Charge transfer with four strictly correlated electrons on 7 sites of a square lattice

A finite lattice model has four electrons, at most one per site. The sites are A (2,0), B (0,1), C (1,1), D (2,1), E (3,1), F (0,2), G (1,2):

      A
  B C D E
  F G

The Coulomb pair energy 100/r is rounded to w = 100, 71, 50, 45, 35, 33, 32 at squared distances r² = 1, 2, 4, 5, 8, 9, 10. For 0 ≤ x ≤ 0.8 the mean occupations are ρ = A 0.2 + x, B 0.9, C 0.7, D 0.3, E 0.1 + x, F 1 − x, G 0.8 − x. A plan is a mixture of configurations (lists of occupied sites) with these means, and V(x) is the least mean repulsion of any plan.

The pair energies are
   B   C   D   E   F   G
A 45  71 100  71  35  45
B    100  50  33 100  71
C        100  50  71 100
D            100  45  71
E                 32  45
F                    100

Lower bounds. For a potential u on the sites, let c be the least of repulsion minus summed u over the 35 configurations. Averaging over a plan gives V(x) ≥ c + Σ u_i ρ_i(x), a line of slope u_A + u_E − u_F − u_G. Each u below is optimal at the stated x, and a configuration that attains c is in brackets.
1. At x = 0, u = (36, 156, 182, 77, 0, 146, 156) has c = 422 − 520 = −98 (ABCF) and Σuρ = 568.9 − 266x, so V ≥ 470.9 − 266x.
2. At x = 0.8, u = (39, 40, 67, 96, 24, 0, 7) has c = 370 − 170 = 200 (ABCE) and Σuρ = 127.5 + 56x, so V ≥ 327.5 + 56x.
3. Lines 1 and 2 cross at x ≈ 0.45, where u = (36, 92, 122, 72, 0, 52, 62) has c = 370 − 250 = 120 (ABCE) and Σuρ = 298.6 − 78x, so V ≥ 418.6 − 78x.
4. Lines 1 and 3 cross at x ≈ 0.28, where u = (36, 101, 127, 77, 0, 91, 101) has c = 422 − 355 = 67 (ABCF) and Σuρ = 381.9 − 156x, so V ≥ 448.9 − 156x.
5. Lines 2 and 3 cross at x ≈ 0.68, where u = (15, 71, 98, 72, 0, 31, 38) has c = 370 − 184 = 186 (ABCE) and Σuρ = 218.5 − 54x, so V ≥ 404.5 − 54x.
6. Lines 3 and 4 cross at x ≈ 0.39, where u = (36, 92, 122, 72, 0, 82, 92) has c = 422 − 332 = 90 (ABCF) and Σuρ = 352.6 − 138x, so V ≥ 442.6 − 138x.
7. Lines 3 and 5 cross at x ≈ 0.59, where u = (36, 92, 119, 72, 0, 52, 59) has c = 370 − 247 = 123 (ABCE) and Σuρ = 294.1 − 75x, so V ≥ 417.1 − 75x.

Upper bounds. At both ends, and wherever the highest line changes, a plan attains it:
x = 0: 0.4 BCFG + 0.3 BDFG + 0.1 ABCF + 0.1 ACFG + 0.1 BCEF costs 0.4·542 + 0.3·437 + 0.1·422 + 0.1·422 + 0.1·386 = 470.9.
Lines 1 and 4, x = 22/110 = 0.2: 0.3 BCEF + 0.3 BDFG + 0.2 ABCG + 0.1 ABCF + 0.1 ACFG costs 0.3·386 + 0.3·437 + 0.2·432 + 0.1·422 + 0.1·422 = 417.7.
Lines 4 and 6, x = 6.3/18 = 0.35: 0.45 BCEF + 0.3 ABDG + 0.1 ABCF + 0.1 ACFG + 0.05 ABCG costs 0.45·386 + 0.3·382 + 0.1·422 + 0.1·422 + 0.05·432 = 394.3.
Lines 6 and 3, x = 24/60 = 0.4: 0.4 BCEF + 0.3 ABDG + 0.1 ABCF + 0.1 ABCG + 0.1 ACEF costs 0.4·386 + 0.3·382 + 0.1·422 + 0.1·432 + 0.1·330 = 387.4.
Lines 3 and 7, x = 1.5/3 = 0.5: 0.3 ABDG + 0.3 BCEF + 0.2 ABCE + 0.1 ABCF + 0.1 ACEF costs 0.3·382 + 0.3·386 + 0.2·370 + 0.1·422 + 0.1·330 = 379.6.
Lines 7 and 5, x = 12.6/21 = 0.6: 0.4 ABCE + 0.2 ABDG + 0.2 BCEF + 0.1 ABDF + 0.1 ACEF costs 0.4·370 + 0.2·382 + 0.2·386 + 0.1·375 + 0.1·330 = 372.1.
Lines 5 and 2, x = 77/110 = 0.7: 0.6 ABCE + 0.1 ABDF + 0.1 ABDG + 0.1 ACEF + 0.1 BDEF costs 0.6·370 + 0.1·375 + 0.1·382 + 0.1·330 + 0.1·360 = 366.7.
x = 0.8: 0.6 ABCE + 0.2 ABDE + 0.1 ABDF + 0.1 ACEF costs 0.6·370 + 0.2·399 + 0.1·375 + 0.1·330 = 372.3.
Mixing neighbouring plans attains it in between, so V is exact throughout. Its greatest sag below its end-to-end chord is 34.2, and relative to that the largest gap was 92% with 2 lines, 25% with 3, 6.5% with 4, 2.0% with 5 and 0.77% with 6.

At a kink two potentials are optimal, so their difference stops a combination of counts n from fluctuating:
x | slope | in every optimal plan
0.2 | −266 → −156 | n(ADE) = 1
0.35 | −156 → −138 | 9n(AE) + 4n(CD) = 13
0.4 | −138 → −78 | n(FG) = 1
0.5 | −78 → −75 | n(CG) = 1
0.6 | −75 → −54 | n(DE) = 1
0.7 | −54 → 56 | n(ADE) = 2
For any bias b between −266 and −156, V(x) − bx is least at x = 0.2.